Anticommuting sets for the Ising model in a tilted field on a triangle with a tail

Each site has a spin ½ with Pauli matrices X, Y, Z, and a string is a product of these. Enclose the lowest eigenvalue E₀ of
  (a) H = −Z₁Z₂ − Z₁Z₃ − Z₂Z₃ − Z₃Z₄ − 4X₁ − 4X₂ − 2X₃ − 2X₄ − 2Z₁ − 2Z₂ − Z₃ − Z₄
  (b) H = −2Z₁Z₂ − 2Z₁Z₃ − 2Z₂Z₃ − 2Z₃Z₄ − 5X₁ − 5X₂ − 5X₃ − 5X₄ − Z₁ − Z₂ − Z₃ − Z₄

Bounds are rounded outwards (lower ones down, upper ones up). Percentages come from the rounded numbers as printed.

(a) Giving each term its own lowest eigenvalue, E₀ ≥ −22. These terms anticommute:
  Z₁Z₂ with X₁, X₂
  Z₁Z₃ with X₁, X₃
  Z₂Z₃ with X₂, X₃
  Z₃Z₄ with X₃, X₄
  X₁ with Z₁
  X₂ with Z₂
  X₃ with Z₃
  X₄ with Z₄
A sum Σ aP of mutually anticommuting strings squares to Σ a², so it is at least −√(Σ a²). Splitting the terms into such groups,
  −4X₁ − 2Z₁ ≥ −√(16 + 4) = −2√5
  −4X₂ − 2Z₂ ≥ −√(16 + 4) = −2√5
  −2X₃ − Z₃ ≥ −√(4 + 1) = −√5
  −2X₄ − Z₄ ≥ −√(4 + 1) = −√5
  −Z₁Z₂ − Z₁Z₃ − Z₂Z₃ − Z₃Z₄ ≥ −4 (term by term)
and E₀ ≥ −4 − 6√5 ≥ −17.4165.

Putting a = ⟨P⟩ gives Σ⟨P⟩² ≤ 1 on any such set. These inequalities can be added with weights, even where the sets overlap. The weighted sets
  6 × {X₁, Z₁}
  6 × {X₂, Z₂}
  2 × {Z₁Z₂, X₁}
  1 × {Z₁Z₂, X₂}
  3 × {X₃, Z₃}
  2 × {Z₁Z₃, X₁}
  1 × {Z₁Z₃, X₃}
  3 × {Z₂Z₃, X₂}
  3 × {X₄, Z₄}
  1 × {Z₃Z₄, X₃}
  2 × {Z₃Z₄, X₄}
add up to 3⟨Z₁Z₂⟩² + 3⟨Z₁Z₃⟩² + 3⟨Z₂Z₃⟩² + 3⟨Z₃Z₄⟩² + 10⟨X₁⟩² + 10⟨X₂⟩² + 5⟨X₃⟩² + 5⟨X₄⟩² + 6⟨Z₁⟩² + 6⟨Z₂⟩² + 3⟨Z₃⟩² + 3⟨Z₄⟩² ≤ 30. By Cauchy–Schwarz, with each squared coupling divided by its coefficient in that sum,
  ⟨H⟩² ≤ 30·(1/3 + 1/3 + 1/3 + 1/3 + 16/10 + 16/10 + 4/5 + 4/5 + 4/6 + 4/6 + 1/3 + 1/3) = 244,
so E₀ ≥ −2√61 ≥ −15.6205.

For an upper bound, take these blocks side by side (unnormalized, with Z = 1 on ↑):
  5|↑↑⟩ + 2|↑↓⟩ + 2|↓↑⟩ + |↓↓⟩ on sites 1 and 2, with ⟨X₁⟩ = ⟨Z₁⟩ = ⟨X₂⟩ = ⟨Z₂⟩ = 12/17, ⟨Z₁Z₂⟩ = 9/17
  7|↑↑⟩ + 3|↑↓⟩ + 2|↓↑⟩ + |↓↓⟩ on sites 3 and 4, with ⟨X₃⟩ = 34/63, ⟨Z₃⟩ = 53/63, ⟨X₄⟩ = 46/63, ⟨Z₄⟩ = 43/63, ⟨Z₃Z₄⟩ = 37/63
A term's mean is the product of its parts' means in the blocks. This gives ⟨H⟩ = −9/17 − (12/17)·(53/63) − (12/17)·(53/63) − 37/63 − 4·(12/17) − 4·(12/17) − 2·(34/63) − 2·(46/63) − 2·(12/17) − 2·(12/17) − 53/63 − 43/63 ≤ −14.8384.

Hence −15.6205 ≤ E₀ ≤ −14.8384, a gap of 5.3% of the trial energy's depth below the spectrum's mean (at 0). Numerically (uncertified) E₀ ≈ −14.9015, so the lower bound has 92% of the slack. In the numerical ground state the sets have Σ⟨P⟩² ≈ 0.99, 0.99, 0.79, 0.79, 0.98, 0.88, 0.64, 0.88, 0.99, 0.67, 0.88. Equality in the bound would need, among other things, ⟨X₃⟩ ≈ 0.77, ⟨Z₁Z₂⟩ ≈ 0.64 and ⟨Z₁Z₃⟩ ≈ 0.64, where that state has 0.59, 0.45 and 0.55.

(b) Term by term, E₀ ≥ −32. Grouping the terms,
  −5X₁ − 2Z₁Z₂ ≥ −√(25 + 4) = −√29
  −5X₂ − 2Z₂Z₃ ≥ −√(25 + 4) = −√29
  −5X₃ − 2Z₁Z₃ ≥ −√(25 + 4) = −√29
  −5X₄ − 2Z₃Z₄ ≥ −√(25 + 4) = −√29
  −Z₁ − Z₂ − Z₃ − Z₄ ≥ −4 (term by term)
and E₀ ≥ −4 − 4√29 ≥ −25.5407.

The weighted sets
  1 × {X₁, Z₁}
  1 × {X₂, Z₂}
  2 × {Z₁Z₂, X₁}
  1 × {X₃, Z₃}
  2 × {Z₁Z₃, X₃}
  2 × {Z₂Z₃, X₂}
  1 × {X₄, Z₄}
  2 × {Z₃Z₄, X₄}
add up to 2⟨Z₁Z₂⟩² + 2⟨Z₁Z₃⟩² + 2⟨Z₂Z₃⟩² + 2⟨Z₃Z₄⟩² + 3⟨X₁⟩² + 3⟨X₂⟩² + 3⟨X₃⟩² + 3⟨X₄⟩² + ⟨Z₁⟩² + ⟨Z₂⟩² + ⟨Z₃⟩² + ⟨Z₄⟩² ≤ 12. By Cauchy–Schwarz,
  ⟨H⟩² ≤ 12·(4/2 + 4/2 + 4/2 + 4/2 + 25/3 + 25/3 + 25/3 + 25/3 + 1 + 1 + 1 + 1) = 544,
so E₀ ≥ −4√34 ≥ −23.3239.

For an upper bound, take these blocks side by side:
  6|↑↑↑⟩ + 3|↑↑↓⟩ + 3|↑↓↑⟩ + 2|↑↓↓⟩ + 3|↓↑↑⟩ + 2|↓↑↓⟩ + 2|↓↓↑⟩ + 2|↓↓↓⟩ on sites 1, 2 and 3, with ⟨X₁⟩ = ⟨X₂⟩ = ⟨X₃⟩ = 68/79, ⟨Z₁⟩ = ⟨Z₂⟩ = ⟨Z₃⟩ = 37/79, ⟨Z₁Z₂⟩ = ⟨Z₁Z₃⟩ = ⟨Z₂Z₃⟩ = 27/79
  3|↑⟩ + 2|↓⟩ on site 4, with ⟨X₄⟩ = 12/13, ⟨Z₄⟩ = 5/13
This gives ⟨H⟩ = −2·(27/79) − 2·(27/79) − 2·(27/79) − 2·(37/79)·(5/13) − 5·(68/79) − 5·(68/79) − 5·(68/79) − 5·(12/13) − 37/79 − 37/79 − 37/79 − 5/13 ≤ −21.7273.

Hence −23.3239 ≤ E₀ ≤ −21.7273, a gap of 7.3% of the trial energy's depth below the spectrum's mean (at 0). Numerically E₀ ≈ −21.8877, so the lower bound has 90% of the slack. In the ground state the sets have Σ⟨P⟩² ≈ 0.94, 0.94, 0.87, 0.92, 0.81, 0.88, 0.97, 0.94. Equality in the bound would need, among other things, ⟨Z₃Z₄⟩ ≈ 0.51, ⟨Z₁Z₂⟩ ≈ 0.51 and ⟨Z₁Z₃⟩ ≈ 0.51, where that state has 0.31, 0.36 and 0.38.